Anticommutation bounds for the Γ model on a 14-site fragment of the honeycomb lattice

With Pauli matrices X, Y, Z on 14 sites, H is the sum of
YᵢZⱼ + ZᵢYⱼ on i–j = 1–2, 3–8, 4–9, 5–6, 11–12, 13–14
XᵢZⱼ + ZᵢXⱼ on i–j = 2–7, 5–10, 6–11, 9–14
XᵢYⱼ + YᵢXⱼ on i–j = 1–6, 3–4, 7–12, 8–13, 9–10
Bound its lowest eigenvalue E₀.

Bounds, including those on the stars' eigenvalues, are rounded outwards (lower ones down, upper ones up). Percentages come from the printed bounds.

The 30 terms alone give E₀ ≥ −30×1 = −30. If strings P anticommute in pairs, (Σ cP)² = Σ c². Split H into such groups, and add up their minima:
  Y₁Z₂ + X₂Z₇ ≥ −√2
  Z₁Y₂ + Z₂X₇ ≥ −√2
  Y₃Z₈ + X₃Y₄ ≥ −√2
  Z₃Y₈ + Y₃X₄ ≥ −√2
  Y₄Z₉ + X₉Z₁₄ + Y₉X₁₀ ≥ −√3
  Z₄Y₉ + Z₉X₁₄ + X₉Y₁₀ ≥ −√3
  Y₅Z₆ + X₆Z₁₁ + X₁Y₆ ≥ −√3
  Z₅Y₆ + Z₆X₁₁ + Y₁X₆ ≥ −√3
  Y₁₁Z₁₂ + X₇Y₁₂ ≥ −√2
  Z₁₁Y₁₂ + Y₇X₁₂ ≥ −√2
  Y₁₃Z₁₄ + Y₈X₁₃ ≥ −√2
  Z₁₃Y₁₄ + X₈Y₁₃ ≥ −√2
  X₅Z₁₀ ≥ −1
  Z₅X₁₀ ≥ −1
So E₀ ≥ −8×√2 − 4×√3 − 2×1 ≥ −20.242.

Halving some terms between two groups does better:
  Y₁Z₂ + X₂Z₇ ≥ −√2
  Z₁Y₂ + Z₂X₇ ≥ −√2
  Y₃Z₈ + X₃Y₄ ≥ −√2
  Z₃Y₈ + Y₃X₄ ≥ −√2
  Y₄Z₉ + X₉Z₁₄ + 0.5Y₉X₁₀ ≥ −1.5
  Z₄Y₉ + Z₉X₁₄ + X₉Y₁₀ ≥ −√3
  0.5Y₅Z₆ + Z₅X₁₀ ≥ −√1.25
  0.5Y₅Z₆ + X₆Z₁₁ + X₁Y₆ ≥ −1.5
  Z₅Y₆ + Z₆X₁₁ + Y₁X₆ ≥ −√3
  Y₁₁Z₁₂ + X₇Y₁₂ ≥ −√2
  Z₁₁Y₁₂ + Y₇X₁₂ ≥ −√2
  Y₁₃Z₁₄ + Y₈X₁₃ ≥ −√2
  Z₁₃Y₁₄ + X₈Y₁₃ ≥ −√2
  X₅Z₁₀ + 0.5Y₉X₁₀ ≥ −√1.25
So E₀ ≥ −8×√2 − 2×1.5 − 2×√3 − 2×√1.25 ≥ −20.014.

Or split H into stars, each with half of each of one site's bonds. Their lowest eigenvalues are at least −1.367 for {1…5,7,8,10…14} and −1.708 for {6,9}, so E₀ ≥ −19.82.

From above, take a stabilizer state with Y₁Z₂ = Z₁Y₂ = Y₃Z₈ = Z₃Y₈ = Y₄Z₉ = Z₄Y₉ = Y₁₃Z₁₄ = Z₁₃Y₁₄ = X₅Z₁₀ = Z₅X₁₀ = X₆Z₁₁ = Z₆X₁₁ = X₇Y₁₂ = Y₇X₁₂ = −1. The other 16 terms average 0, as each anticommutes with one of these (Y₅Z₆ with X₅Z₁₀, Z₅Y₆ with X₅Z₁₀, Y₁₁Z₁₂ with X₆Z₁₁, Z₁₁Y₁₂ with Z₆X₁₁, X₂Z₇ with Y₁Z₂, Z₂X₇ with Z₁Y₂, X₉Z₁₄ with Y₄Z₉, Z₉X₁₄ with Z₄Y₉, …). So E₀ ≤ −14×1 = −14.

A Lanczos vector on 16,384 states certifies E₀ ≤ −17.40415. Relative to that upper bound, the groups are 15% off, the stars 14% and the stabilizer state 20%. A moment bound minimizes ⟨H⟩ requiring only ⟨O†O⟩ ≥ 0, for O in the span of 1 and:
  the 42 single Paulis (819 moments after symmetry, 0.2 s): no gain over −30
  the 30 terms, knowing only which anticommute (Lovász): E₀ ≥ −19.953, 15% off
  the terms, with their true products (411 moments, 0.1 s): E₀ ≥ −19.953, 15% off

Uncertified means of each type of term:
term | Lovász | last relaxation | a ground state
YZ | −0.653 | −0.653 | −0.589
ZY | −0.653 | −0.653 | −0.556
XZ | −0.712 | −0.712 | −0.623
ZX | −0.712 | −0.712 | −0.620
XY | −0.642 | −0.642 | −0.579
YX | −0.642 | −0.642 | −0.533